Ground-state energy of soft matter in 8 dimensions with the flat-topped repulsion exp(−(r/0.96)⁴)

Identical classical particles lie in 8 dimensions at mean density 1, with the pair energy v(r) = exp(−(r/0.96)⁴). They may coincide. Bound e₀, the infimum of the energy per particle e over all periodic configurations, with any cell and any number of particles in it.

Bounds are rounded outwards (lower ones down, upper ones up). Unless stated otherwise, gaps come from the printed bounds.

Poisson summation gives, for any smooth and rapidly falling radial h,
e = [ĥ(0) − h(0)]/2 + ½ Σ n (v − h)(r) + ½ Σ m ĥ(k),
where n is the mean number of partners at distance r, m ≥ 0 is the Bragg intensity at |k| > 0 (1 for each reciprocal vector of a lattice), and transforms use exp(−2πik·x). The first term is Cohn and Kumar's bound if h ≤ v and ĥ ≥ 0. Numerically v̂(0) = 5.856, and v̂ dips to −0.022 at k = 1.28, so h = v isn't allowed. The E₈ crystal has its first Bragg shell at 1.414, and putting that at the dip would take (1.414/1.28)⁸ = 2.2 particles per site.

The best trial crystal from a wider scan, and four of its rivals, with each pair on a site costing v(0) = 1. Both v and e use the unrounded r, and e covers all shells, with the tail bounded.
crystal | per site | first three r (n) on other sites | v(r) | e, at most
E₈ | 2 | 1.542 (480), 2.181 (4320), 2.671 (13440) | 0.00128, 2.7×10⁻¹², <10⁻¹² | 0.8075
E₈ | 1 | 1.414 (240), 2 (2160), 2.449 (6720) | 0.00901, 6.6×10⁻⁹, <10⁻¹² | 1.082
E₈ | 3 | 1.622 (720), 2.294 (6480), 2.81 (20160) | 0.000287, <10⁻¹², <10⁻¹² | 1.104
D₈ | 2 | 1.414 (224), 2 (2272), 2.449 (6272) | 0.00901, 6.6×10⁻⁹, <10⁻¹² | 1.510
D₈ | 3 | 1.488 (336), 2.104 (3408), 2.577 (9408) | 0.00313, 9.6×10⁻¹¹, <10⁻¹² | 1.526

A certificate of degree 3. With x = 0.8πr² and y = πk²/0.8, the transform takes x, x², x³ times e⁻ˣ to 4 − y, 20 − 10y + y², 120 − 90y + 18y² − y³ times 0.8^(−4) e⁻ʸ. So
h = (0.9952 + 0.1545x + 0.0238x² − 0.01064x³) e⁻ˣ has
ĥ = 0.8^(−4) (0.8124 + 0.5651y − 0.16772y² + 0.01064y³) e⁻ʸ.
Interval arithmetic proves h ≤ v and ĥ ≥ 0. It's nearly tight at r = 0 (v = 1.000, h = 0.9952), r = 1.54 (v = 0.001331, h = 0.001311) and k = 1.49 (ĥ = 1.7×10⁻⁵). With ĥ(0) = 1.9834 it gives e₀ ≥ 0.49.

Higher degrees, verified in the same way, with the best of five widths. Gaps are relative to the upper bound. The shells (uncertified) are the first with a weight over 0.001 in the relaxed optimum, the cheapest n, m ≥ 0 that obey Poisson's formula to that degree. No configuration need have them.
degree | x/πr² | r (n) | k (m) | lower bound | gap | seconds (for that width)
3 | 0.8 | 0 (0.23), 1.537 (547) | 1.494 (636) | 0.504 | 38% | 0.04
7 | 0.8 | 0 (0.64), 1.519 (441), 2.226 (6401) | 1.344 (272), 1.994 (4841) | 0.7334 | 9.2% | 0.07
15 | 1.2 | 0 (0.75), 1.518 (423), 2.154 (4035) | 1.32 (242), 1.871 (2272) | 0.7848 | 2.8% | 0.08
27 | 0.8 | 0 (0.75), 1.517 (420), 2.145 (3787) | 1.319 (240), 1.865 (2165) | 0.7883 | 2.4% | 0.2
41 | 1.2 | 0 (0.75), 1.517 (420), 2.145 (3779) | 1.319 (240), 1.865 (2160) | 0.7885 | 2.4% | 0.4
So 0.7885 ≤ e₀ ≤ 0.8075.

The gap, from unrounded values, shell by shell in the best trial state:
shell | n or m | share of gap
r = 0 | 1 | under 0.1%
r = 1.542 | 480 | 52.3%
r = 2.181 | 4320 | 8.0%
k = 1.297 | 240 | 26.3%
k = 1.834 | 2160 | 9.0%
k = 2.246 | 6720 | 1.9%
Farther shells supply 2.5%.

The last h also proves e₀ ≥ 1.2885ρ − 0.5 at every density ρ. If no two particles are closer than r₀, h ≤ v is only needed beyond it, and degree 41 gives e ≥ 0.7906 for r₀ = 0.05, e ≥ 0.7968 for r₀ = 0.1 and e ≥ 0.8215 for r₀ = 0.2. So no configuration that keeps all particles 0.2 apart can reach e₀.